Two-sided bounds on the π ionization energies of 7-aminocoumarin

7-Aminocoumarin, C₉H₇NO₂, has the SMILES Nc1ccc2ccc(=O)oc2c1, whose order numbers its heavy atoms. It is held planar, with these (y, z) in Å: N1 (1.40, −3.08), C2 (0.68, −1.92), C3 (−0.74, −1.95), C4 (−1.46, −0.78), C5 (−0.83, 0.48), C6 (−1.51, 1.74), C7 (−0.81, 2.91), C8 (0.64, 2.93), O9 (1.35, 3.91), O10 (1.27, 1.68), C11 (0.58, 0.50), C12 (1.33, −0.67), H on N1 (2.41, −3.07), H on N1 (0.94, −3.98). The other hydrogens lie on the outer bisectors, with C–H = 1.09 Å. Ĥ is the Coulomb Hamiltonian of 8 of its 14 valence π electrons (76 electrons in all are frozen) in 8 orbitals: π₄² π₅² π₆² π₇² of Hartree–Fock (RHF) in 6-31G, and the lowest 4 of the 5 virtual π combinations closest to the STO-3G space. Its rounded integrals define a finite-basis problem, not the continuum one. Energies are in eV, with totals counted from E(RHF) = −548.848 Eh. The Fock levels are π₄ −13.16 (23% on C5), π₅ −10.83 (21% each on C6 and C7), π₆ −9.46 (35% on C12), π₇ −7.90 (23% on C5), π₈ 3.61 (27% on C6), π₉ 5.71 (33% on C11), π₁₀ 6.58 (18% on C8) and π₁₁ 9.52 (22% each on C7 and C8). Percentages are uncertified weights of orbitals on atoms and, below, of vectors in excitations i → a of the RHF determinant (only the largest are listed).

ψ is the lowest of 1764 ¹A′ states (in Cs). Bound the vertical ionization energies I₁ ≤ I₂ ≤ …, counted within each symmetry, to ²A″ states of C₉H₇NO₂⁺ in the same orbitals, with trial spaces of up to n + 1 holes and n particles (1h, 2h1p, …) and sharp floors under higher levels. Bounds are rounded outwards. Widths are taken from the printed bounds; other table entries, intermediate steps and diagnostics use unrounded values.

As exceptions, the intervals for I + ε and comparisons between bounds come from the printed numbers. In the tables, the Ritz value θ₁ is an upper bound, and so is rounded up.

A converged Temple bound fixes ψ's energy at −1.4361. Counted from there, Ritz values θ_j are upper bounds on I_j. Let W be the Gram matrix of their residuals, with W₁₁ = σ₁². Let β_m be level m + 1, rounded down after an untimed diagonalization and proved by a Cholesky factorization, so that I_(m+1) ≥ β_m. If θ_m < β_m, the eigenvalues of the m×m matrix θ_j δ_jk − W_jk/√((β_m − θ_j)(β_m − θ_k)) are lower bounds on I₁ to I_m (Lehmann; Temple for m = 1).

²A″ has 2352 states, beginning with 90% π₇ hole, 89% π₆ hole, 78% π₅ hole and 70% π₄ hole, and β₁ = 9.24, β₂ = 10.16 and β₃ = 12.22. The bare π₇ hole has θ = 7.905 + 1.436, and 26% of its variance is from 2h1p terms; its largest part is 8.7% π₆² π₇ → π₉². At 3h2p, θ₁ = 7.824, θ₂ = 9.324, W₁₁ = 2.561, W₂₂ = 2.573 and |W₁₂| = 0.1330. Temple gives I₁ ≥ 7.824 − 2.561/(9.24 − 7.824) ≈ 6.01. For m = 2 the diagonal is 7.824 − 2.561/2.336 = 6.73 and 9.324 − 2.573/0.836 = 6.25, and the coupling 0.1330/√(2.336×0.836) = 0.0952, so I₁ ≥ 6.22 and I₂ ≥ 6.74.
space | size | ms | θ₁ | σ₁ | I₁ ≥ (m = 1) | I₁ ≥ (m = 2) | I₁ ≥ (m = 3) | I₂ without β₁ | I₃ without β₂
1h | 4 | 15 | 9.35 | 5.34 | – | – | – | ≤ 10.90 | ≤ 12.28
2h1p | 68 | 16 | 8.76 | 4.59 | −34.93 | – | −8.66 | [−0.65, 10.30] | [2.80, 11.19]
3h2p | 412 | 27 | 7.83 | 1.60 | 6.01 | 6.22 | 7.22 | [8.27, 9.33] | [8.54, 10.30]
4h3p | 1176 | 240 | 7.78 | 0.991 | 7.10 | 7.35 | 7.54 | [8.91, 9.28] | [9.69, 10.20]
5h4p | 1940 | 1300 | 7.7487 | 0.192 | 7.7239 | 7.7333 | 7.7404 | [9.234, 9.247] | [10.147, 10.168]
6h5p | 2284 | 2200 | 7.7481 | 0.0737 | 7.7444 | 7.7458 | 7.7468 | [9.2438, 9.2463] | [10.1624, 10.1672]
At 5h4p, m = 3 is 3.0 times as tight as Temple.

The best bounds, including those from β, compare with Koopmans' theorem (ε is the Fock level, as rounded) as follows, for the distinct tabulated levels enclosed to within 2 eV:
state | largest part | I | width/I | Koopmans' −ε | I + ε
1 ²A″ | 90% π₇ hole | [7.7468, 7.7481] | 0.017% | 7.90 | [−0.1532, −0.1519]
2 ²A″ | 89% π₆ hole | [9.2438, 9.2463] | 0.027% | 9.46 | [−0.2162, −0.2137]
3 ²A″ | 78% π₅ hole | [10.1624, 10.1672] | 0.047% | 10.83 | [−0.6676, −0.6628]